Three spinless fermions in a tilted lattice of five wells, in one dimension

Three spinless fermions (ħ = m = 1) move in the continuum between hard walls at x = ±5, in the potential v(x) = −cos(πx) + 0.1x. They have the softened dipolar repulsion w(r) = 2/(r² + 1)^(3/2). E is the lowest level, and E′ the second level.

Bounds, including those on w, one-particle levels and Onsager's cost, are rounded outwards (lower ones down, upper ones up). Tabulated gaps come from the printed numbers.

The lowest one-particle levels are:
orbital | free wavenumber | energy to first order in v | certified at least
1 | (1/10)π | 0.049 + 0 | −0.216
2 | (1/5)π | 0.197 + 0 | 0.062
3 | (3/10)π | 0.444 + 0 | 0.283
4 | (2/5)π | 0.790 + 0 | 0.512
5 | (1/2)π | 1.234 − 0.500 | 0.929
6 | (3/5)π | 1.777 + 0 | 1.910
Dropping w gives E ≥ −0.216 + 0.062 + 0.283 = 0.129, and w ≥ w(10) ≥ 0.001 for each of three pairs raises that to 0.132.

Onsager: w is positive definite, so the three particles with countercharges 0.5, 0.5 and 0.5 at −3.75, −1.25 and 2.25 have energy ≥ 0, self-terms included. In place of their repulsion, v gains 0.5w(|x + 3.75|) + 0.5w(|x + 1.25|) + 0.5w(|x − 2.25|), at a cost of ½(3 + 0.5² + 0.5² + 0.5²)w(0) + 0.25w(2.5) + 0.25w(3.5) + 0.25w(6) ≤ 3.789. The new levels give E ≥ 0.459 + 0.638 + 0.903 − 3.789 = −1.789, worse than dropping w.

A preliminary trial state gives E ≤ 0.48. Bazley's inequality w ≥ P[P(w + c)⁻¹P]⁻¹P − c holds for any projection P and shift c > 0. If P keeps the orbital products with energy under the cutoff 0.48 + 3c, all others stay at or above 0.48, and a finite matrix gives the bound. Projected singly, the pairs in the orbitals (1,2,3), even or odd under exchange, would trade means for harmonic means:
pair | number | ⟨w⟩ | 1/⟨1/(w + 0.1)⟩ − 0.1
(1,2) odd | 1 | 0.402 − 0.258 ≈ 0.144 | 0.076
(1,3) odd | 1 | 0.422 − 0.254 ≈ 0.168 | 0.079
(2,3) odd | 1 | 0.370 − 0.249 ≈ 0.121 | 0.052
First order is about 0.129 + 0.144 + 0.168 + 0.121 ≈ 0.562. The cutoff 0.78 keeps four states and gives 0.395. The best trial state's main configurations in the first eight orbitals have these uncertified weights.
orbitals | energy | in that matrix's lowest state | in the best trial state
(1,2,3) | −0.216 + 0.062 + 0.283 = 0.129 | 0.9144 | 0.8271
(1,2,4) | −0.216 + 0.062 + 0.512 = 0.358 | 0.0774 | 0.1369
(1,3,4) | −0.216 + 0.283 + 0.512 = 0.579 | 0.0071 | 0.0132
(2,3,4) | 0.062 + 0.283 + 0.512 = 0.857 | left out | 0.0099
(1,2,5) | −0.216 + 0.062 + 0.929 = 0.775 | 0.0011 | 0.0052
(1,4,5) | −0.216 + 0.512 + 0.929 = 1.225 | left out | 0.0018
(2,3,6) | 0.062 + 0.283 + 1.910 = 2.255 | left out | 0.0013
all others | – | under 0.0005 | 0.0046

Rayleigh–Ritz gives upper bounds, and gaps are relative to w's effect, 0.346.
c | cutoff | states | lower | upper | gap | time
0.1 | 0.78 | 4 | 0.39 | 0.51 | 35% | 30 ms
0.5 | 1.98 | 12 | 0.446 | 0.490 | 13% | 30 ms
1 | 3.48 | 29 | 0.4693 | 0.4775 | 2.4% | 30 ms
2 | 6.48 | 83 | 0.4740 | 0.4757 | 0.49% | 30 ms
5 | 15.48 | 353 | 0.475140 | 0.475180 | 0.012% | 80 ms
10 | 30.48 | 1067 | 0.4751658 | 0.4751682 | 0.00069% | 0.64 s
At the fixed cutoff 15.48, c = 0.25 gives 0.474921, c = 2.5 gives 0.475111, c = 5 gives 0.475140 and c = 5.5 gives only the omitted states' 15.48 − 3 × 5.5 = −1.02. Altogether 0.4751658 ≤ E ≤ 0.4751682. Even without w, the enclosures of the orbital energies would leave a gap of 9.9×10⁻⁷.

The same method encloses the other states.
state | bound without w | main orbitals and weight | lower | upper | minus E
second level | 0.358 | (1,2,4), 66% | 0.7639726 | 0.7639751 | [0.2888044, 0.2888093]
third level | 0.579 | (1,3,4), 83% | 0.9998256 | 0.9998285 | [0.5246574, 0.5246627]

Other repulsions give:
w | E | E′ − E
0.2/(r² + 1)^(3/2) | [0.17236, 0.17237] | [0.23274, 0.23276]
0.5/(r² + 1)^(3/2) | [0.23162, 0.23164] | [0.24019, 0.24022]
1/(r² + 1)^(3/2) | [0.32133, 0.32135] | [0.25667, 0.25670]
3/(r² + 1)^(3/2) | [0.60500, 0.60502] | [0.30974, 0.30978]